Spin-1 Ising chain, with J₁, J₂, K₂, L and D

An infinite chain has spins S = 0 or ±1. The energy is the sum over i of w = J₁Sᵢ₋₁Sᵢ + J₂Sᵢ₋₂Sᵢ + K₂Sᵢ₋₂²Sᵢ² + LSᵢ₋₂Sᵢ₋₁²Sᵢ + DSᵢ². Bound the least energy per site, E₀, over all sequences, for (J₁, J₂, K₂, L, D) = (−1, 3, −4, −2, 4), (1, 3, −2, −1, 1) and (−4, −2, −1, 4, 3).

A sequence is a walk v → v′ on 9 states, the last two symbols, and w(x) is the cost of appending x. For any function u, u(v′) − u(v) telescopes, so E₀ ≥ min [w + u(v′) − u(v)] over all steps. Any cycle's mean cost is an upper bound, and the best u reaches the minimum mean cycle.

For (−1, 3, −4, −2, 4), no step is cheaper than appending − to +0, so E₀ ≥ −3 − 4 + 4 = −3. Howard's policy iteration chooses one step p from each state, at first the cheapest. It keeps the best cycle, reroutes the states that miss it, and solves u(v) = w − (cycle mean) + u(v′) along p. The next round takes the steps of least w + u(v′). The table gives each round's p, after rerouting, and its u.

v | w(+) | w(0) | w(−) | p₁ | u₁ | p₂ | u₂ | p₃ | u₃
++ | 0 | 0 | 0 | 0 | 3/2 | 0 | 3/2 | 0 | 3/2
+0 | 3 | 0 | −3 | − | 0 | − | 0 | − | 0
+− | 2 | 0 | −2 | − | 2 | 0 | 3/2 | − | 1
0+ | 3 | 0 | 5 | 0 | 3/2 | 0 | 3/2 | 0 | 3/2
00 | 4 | 0 | 4 | + | 7 | + | 7 | + | 7
0− | 5 | 0 | 3 | 0 | 3/2 | 0 | 3/2 | 0 | 3/2
−+ | −2 | 0 | 2 | + | 1 | + | 1 | + | 1
−0 | −3 | 0 | 3 | + | 0 | + | 0 | + | 0
−− | 0 | 0 | 0 | + | 5/2 | 0 | 3/2 | 0 | 3/2

Gaps are relative to the full range of the energy per site, from the minimum to the maximum mean cycle, 25/6.
Round 1: repeating (−0+0) gives E₀ ≤ −3/2. The worst step, −− → −0, gives E₀ ≥ −5/2, a gap of 24%.
Round 2: repeating (−0+0) gives E₀ ≤ −3/2. The worst step, +− → −−, gives E₀ ≥ −2 + 3/2 − 3/2 = −2, a gap of 12%.
Round 3: repeating (−0+0) gives E₀ ≤ −3/2. Take u = u₃. Then no excess Δ = w + u(v′) − u(v) + 3/2 is negative:

v | u | Δ(+) | Δ(0) | Δ(−)
++ | 3/2 | 3/2 | 0 | 1
+0 | 0 | 6 | 17/2 | 0
+− | 1 | 7/2 | 1/2 | 0
0+ | 3/2 | 9/2 | 0 | 6
00 | 7 | 0 | 3/2 | 0
0− | 3/2 | 6 | 0 | 9/2
−+ | 1 | 0 | 1/2 | 7/2
−0 | 0 | 0 | 17/2 | 6
−− | 3/2 | 1 | 0 | 3/2

Δ vanishes along −0 → 0+ → +0 → 0− → −0, which repeats (+0−0), so E₀ = (K₂ + D − J₂)/2 = −3/2. No other cycle ties. A cheapest fault, …(+0−0) ++0−0 (+0−0)…, pays 9/2 on 0+ → ++. Now vary J₂ alone. As E₀ is concave, certificates at the crossings and limits (not shown) prove the whole table.

a ground state | E₀ | range
(+) | J₂ − 3 | J₂ ≤ 2
(+0−0) | −J₂/2 | 2 ≤ J₂ ≤ 4
(++−−) | 2 − J₂ | J₂ ≥ 4

For (1, 3, −2, −1, 1), no step is cheaper than appending − to ++, so E₀ ≥ −1 − 3 − 2 + 1 + 1 = −4.

v | w(+) | w(0) | w(−) | p₁ | u₁ | p₂ | u₂
++ | 2 | 0 | −4 | − | 0 | − | 0
+0 | 2 | 0 | −4 | − | 3 | − | 3
+− | 0 | 0 | −2 | − | 1 | − | 1
0+ | 2 | 0 | 0 | 0 | 6 | − | 4
00 | 1 | 0 | 1 | − | 8 | − | 8
0− | 0 | 0 | 2 | + | 4 | + | 4
−+ | −2 | 0 | 0 | + | 1 | + | 1
−0 | −4 | 0 | 2 | + | 5 | + | 3
−− | −4 | 0 | 2 | + | 0 | + | 0

Gaps are relative to the full range, 5.
Round 1: repeating (−−++) gives E₀ ≤ −3. The worst step, 0+ → +−, gives E₀ ≥ 1 − 6 = −5, a gap of 40%.
Round 2: repeating (−−++) gives E₀ ≤ −3. Take u = u₂. Then no excess Δ = w + u(v′) − u(v) + 3 is negative:

v | u | Δ(+) | Δ(0) | Δ(−)
++ | 0 | 5 | 6 | 0
+0 | 3 | 6 | 8 | 0
+− | 1 | 3 | 5 | 0
0+ | 4 | 1 | 2 | 0
00 | 8 | 0 | 3 | 0
0− | 4 | 0 | 2 | 1
−+ | 1 | 0 | 5 | 3
−0 | 3 | 0 | 8 | 6
−− | 0 | 0 | 6 | 5

Δ vanishes along −− → −+ → ++ → +− → −−, which repeats (++−−), so E₀ = K₂ + D − J₂ − L = −3. No other cycle ties. A cheapest fault, …(++−−) +−− (++−−)…, pays 3 on −+ → +−. Now vary D alone.

a ground state | E₀ | range
(++−−) | D − 4 | D ≤ 3
(+0−0) | (D − 5)/2 | 3 ≤ D ≤ 5
(0) | 0 | D ≥ 5

For (−4, −2, −1, 4, 3), no step is cheaper than appending − to +−, so E₀ ≥ −4 + 2 − 1 − 4 + 3 = −4.

v | w(+) | w(0) | w(−) | p₁ | u₁ | p₂ | u₂
++ | 0 | 0 | 4 | + | 0 | 0 | 0
+0 | 0 | 0 | 4 | + | −1 | + | −1/3
+− | 8 | 0 | −4 | − | −4 | − | −3
0+ | −1 | 0 | 7 | + | −1 | + | −2/3
00 | 3 | 0 | 3 | + | 2 | + | 8/3
0− | 7 | 0 | −1 | − | −1 | − | 0
−+ | −4 | 0 | 8 | + | −4 | + | −11/3
−0 | 4 | 0 | 0 | − | −1 | − | 1/3
−− | 4 | 0 | 0 | + | 0 | + | 2/3

Gaps are relative to the full range, 25/3.
Round 1: repeating (+) gives E₀ ≤ 0. A worst step, ++ → +0, gives E₀ ≥ −1, a gap of 12%.
Round 2: repeating (0++) gives E₀ ≤ −1/3. Take u = u₂. Then no excess Δ = w + u(v′) − u(v) + 1/3 is negative:

v | u | Δ(+) | Δ(0) | Δ(−)
++ | 0 | 1/3 | 0 | 4/3
+0 | −1/3 | 0 | 10/3 | 14/3
+− | −3 | 23/3 | 11/3 | 0
0+ | −2/3 | 0 | 2/3 | 5
00 | 8/3 | 0 | 1/3 | 2/3
0− | 0 | 11/3 | 2/3 | 0
−+ | −11/3 | 0 | 11/3 | 9
−0 | 1/3 | 10/3 | 8/3 | 0
−− | 2/3 | 0 | 0 | 1/3

Δ vanishes along +0 → 0+ → ++ → +0, which repeats (++0), so E₀ = (J₁ + J₂ + K₂ + 2D)/3 = −1/3. The only other such cycle, (0−−), shares no state with it, so there is no residual entropy. Now vary L alone.

a ground state | E₀ | range
(+) | L − 4 | L ≤ 11/3
(++0) | −1/3 | 11/3 ≤ L ≤ 13/3
(++−−) | 4 − L | L ≥ 13/3